He⁺ in a spherical cavity with a screening cloud and a Robin wall: local-energy bounds

In atomic units, H = −½∇² − 2/r + 3 − r² acts in the 3D continuum region r < 1, with ∂ψ/∂r = −0.25ψ at r = 1. The terms after the first two are the potential of a uniform cloud of charge −2 that fills the ball. Bound E, the lowest level with ℓ = 1, from both sides. Levels are counted within that sector.

Bounds are rounded outwards (lower ones down, upper ones up). Gaps come from the printed numbers.

Put r = x and write the radial function as r f(x). On 0 < x < 1,
  Hf = [−x f″ − 4f′ − (4 − 6x + 2x³)f]/(2x).
The boundary condition is f′(1) = −(5/4)f(1). If f > 0 inside, E lies between the extremes of the local energy e = Hf/f (Barta). For e to stay finite, f needs f′(0) = −f(0) (the cusp).

For f = a₀ + a₁x + a₂x² that means a₀ + a₁ = 0 and 5a₀ + 9a₁ + 13a₂ = 0, so f = 13 − 13x + 4x². Then e = (45 − 47x − x² + 13x³ − 4x⁴)/(13 − 13x + 4x²), which is least at x = 1 and greatest at x = 0, so 1.5 ≤ E ≤ 45/13.

Degree 3 allows:
  f = 11 − 11x + 6x² − 2x³,
  f′ = −11 + 12x − 6x²,
  f″ = 12 − 12x,
  2x·Hf = 50x − 54x² + 22x³ + 10x⁴ − 12x⁵ + 4x⁶,
  e = (25 − 27x + 11x² + 5x³ − 6x⁴ + 2x⁵)/(11 − 11x + 6x² − 2x³).
Expand both polynomials in x^j(1 − x)^(5 − j):
j | numerator | denominator | ratio
0 | 25 | 11 | 2.273
1 | 98 | 44 | 2.227
2 | 153 | 72 | 2.125
3 | 126 | 60 | 2.100
4 | 54 | 25 | 2.160
5 | 10 | 4 | 2.500
The denominators are positive, so f has no other zero and e is a weighted mean of the ratios. Rows 3 and 5 prove 2.100 ≤ E ≤ 2.500.

Degree 5 does better:
  f = 258 − 258x + 141x² − 54x³ + 2x⁴ + 3x⁵,
  f′ = −258 + 282x − 162x² + 8x³ + 15x⁴,
  f″ = 282 − 324x + 24x² + 60x³,
  2x·Hf = 1170x − 1140x² + 490x³ + 64x⁴ − 282x⁵ + 126x⁶ − 4x⁷ − 6x⁸,
  e = (585 − 570x + 245x² + 32x³ − 141x⁴ + 63x⁵ − 2x⁶ − 3x⁷)/(258 − 258x + 141x² − 54x³ + 2x⁴ + 3x⁵).
Expand both polynomials in x^j(1 − x)^(7 − j):
j | numerator | denominator | ratio
0 | 585 | 258 | 2.2674
1 | 3525 | 1548 | 2.2771
2 | 9110 | 4011 | 2.2713
3 | 13182 | 5811 | 2.2685
4 | 11512 | 5066 | 2.2724
5 | 6017 | 2643 | 2.2766
6 | 1729 | 759 | 2.2780
7 | 209 | 92 | 2.2717
Rows 0 and 6 prove 2.2674 ≤ E ≤ 2.2780. Subdivision sharpens that to 2.2674 ≤ E ≤ 2.2754, with e least at x = 0.

The next level in the sector is Δ ≈ 13.9 higher. Polynomials fitted to flatten e about a numerical solution's energy, checked exactly, give:
degree | lower | upper | gap/Δ | seconds
4 | 2.259 | 2.289 | 0.0022 | 0.006
6 | 2.27357 | 2.27450 | 6.7e-5 | 0.01
8 | 2.2740422 | 2.2740438 | 1.2e-7 | 0.01

At E ≈ 2.274 the eigenfunction's series begins 1 − x + 0.545x² − 0.202x³ − 0.0143x⁴ + 0.0441x⁵, and f/258 begins 1 − x + 0.547x² − 0.209x³ + 0.00775x⁴ + 0.0116x⁵. The printed f of degree 5 has ⟨r⟩ ≈ 0.7831, against 0.7831 for the eigenfunction (both uncertified). Its bounds are 5.8e-4 Δ apart, while its mean energy is only 2.9e-9 Δ above E (from unrounded values).

Local-energy bounds on the same level with ∂ψ/∂r = −σψ at r = 1:
σ | lower | upper
0 | 1.850 | 1.851
1 | 3.353 | 3.354
10 | 7.389 | 7.390
∞ (ψ = 0) | 8.950 | 8.951